A moment hierarchy for spins 1/2 on a trivalent cage of 6 quadrilaterals and 6 hexagons

All 20 sites have spin s = 1/2. H = Σ J Sᵢ·Sⱼ over 30 bonds:
J = 1 on the path 1–2–…–20, 1–6, 1–12, 2–5, 3–10, 4–7, 8–13, 9–20, 11–16, 14–19, 15–18, 17–20
It has 1,048,576 states and 12 site symmetries. Enclose its ground-state energy E₀.

Bounds are rounded outwards (lower ones down, upper ones up). Gaps and percentages come from the printed bounds.

Luttinger–Tisza. The matrix J has det(x − J) = (x + 3)(x − 3)(x³ − x² − 5x + 1)(x³ − x² − 2x + 1)²(x³ + x² − 5x − 1)(x³ + x² − 2x − 1)². Its lowest eigenvalue is −3, so J + μ ⪰ 0 for μ = 3. Then H + ½Σ μSᵢ² is a sum of squares, and E₀ ≥ −½Σ μ s(s+1) = −½(20×3×0.75) ≥ −22.500. With s² instead, unentangled states have ⟨H⟩ ≥ −7.500.

Or split H into solvable pieces and their symmetry images, and add up the minima. S(A) sums the spins on the sites A:
  0.5 S₁·S(2,6,12) ≥ −0.5×(1/2)×(3/2 + 1) = −0.625 [6 images]
  0.5 S₂·S(1,3,5) ≥ −0.5×(1/2)×(3/2 + 1) = −0.625 [6 images]
  0.5 S₅·S(2,4,6) ≥ −0.5×(1/2)×(3/2 + 1) = −0.625; likewise S₁₈·S(15,17,19)
  0.5 S₈·S(7,9,13) ≥ −0.5×(1/2)×(3/2 + 1) = −0.625 [6 images]
Pairs in several pieces get their full J: 2×0.5 = 1 on 1–2, 1–12, 2–5, 8–9 (and pairs equivalent by symmetry). So E₀ ≥ −6×0.625 − 6×0.625 − 2×0.625 − 6×0.625 = −12.5. Luttinger–Tisza's optimum would make 0.5 S₁·S(2,6,12) ≈ −1.12, below its minimum.

Singlets on 1–6, 2–5, 3–10, 4–7, 8–13, 9–20, 11–12, 14–19, 15–18, 16–17 give E₀ ≤ −10×0.75 = −7.5.

Matrix-product states of spin 0 keeping 10, 30 and 100 multiplets (1 s) certify E₀ ≤ −11.380, −11.386 and −11.386. From below, minimize ⟨H⟩ over moments that obey ⟨O†O⟩ ≥ 0 for O in a growing span of operators, and two commutator conditions that any ground state meets. Quadratics are Sᵢ·Sⱼ, Sᵢ×Sⱼ and the symmetric traceless tensors SᵢᵃSⱼᵇ. Gaps are relative to the best trial energy, −11.386:
  the identity and the 20 spins, which is Luttinger–Tisza with the best μ (28 moments, <0.1 s): E₀ ≥ −22.500, gap 97.6%
  + quadratics on the 30 bonds (144 moments, 0.1 s): E₀ ≥ −11.929, gap 4.8%
  + quadratics on 78 pairs within distance 2 (632 moments, 0.7 s): E₀ ≥ −11.803, gap 3.7%
  + quadratics on all 190 pairs (1390 moments, 6 s): E₀ ≥ −11.562, gap 1.5%
  + ⟨[H, Sᵢ·Sⱼ×Sₖ]⟩ = 0 (1390 moments, 6 s): E₀ ≥ −11.543, gap 1.4%
  + ⟨[O†, [H, O]]⟩ ≥ 0 (1390 moments, 19 s): E₀ ≥ −11.491, gap 0.92%
  + Sᵢ(Sⱼ·Sₖ) and Sᵢ·Sⱼ×Sₖ on connected sites (2983 moments, 39 s): E₀ ≥ −11.420, gap 0.30%
So −0.5710 ≤ E₀/20 ≤ −0.5693. Entanglement gains at least −7.5 + 11.386 = 3.886, and the enclosure's width, 0.034, is 0.87% of that.

The quadratics gain 10.938 in reaching −11.562. That bound falls to −11.707 (1% of the gain lost) without Sᵢ·Sⱼ, falls to −11.641 (under 1% of the gain lost) without Sᵢ×Sⱼ and falls to −11.570 (under 1% of the gain lost) without the tensors.

Uncertified mean ⟨Sᵢ·Sⱼ⟩ in the last relaxation (trial state in brackets), for 72 of the 190 pairs:
  distance 1: −0.388 (−0.386) on 12 pairs like 1–2, −0.353 (−0.353) on 6 pairs like 1–12, −0.397 (−0.396) on 6 pairs like 2–5, −0.378 (−0.376) on 6 pairs like 8–9
  distance 2: 0.197 (0.195) on 6 pairs like 1–3, 0.217 (0.217) on 6 pairs like 1–5, 0.172 (0.172) on 12 pairs like 1–11
  distance 3: −0.194 (−0.192) on 6 pairs like 1–4
  distance 4: 0.144 (0.145) on 6 pairs like 1–9
  distance 5: −0.091 (−0.098) on 6 pairs like 1–18
The pieces' gap of 9.8% arises as the trial state's unrounded correlations give 0.5 S₁·S(2,6,12) ≈ −0.56 against −0.625, 0.5 S₂·S(1,3,5) ≈ −0.58 against −0.625, 0.5 S₅·S(2,4,6) ≈ −0.59 against −0.625 and 0.5 S₈·S(7,9,13) ≈ −0.55 against −0.625.

With ⟨H⟩ at most the trial energy, quadratics and commutators certify that in any ground state ⟨Sᵢ·Sⱼ⟩, averaged over the 6 pairs like 1–12, is in [−0.394, −0.311], below the unentangled limit −0.25. Likewise S(S+1) ≤ 0.8, so the total spin is 0. As no loop is frustrated, Lieb–Mattis agrees.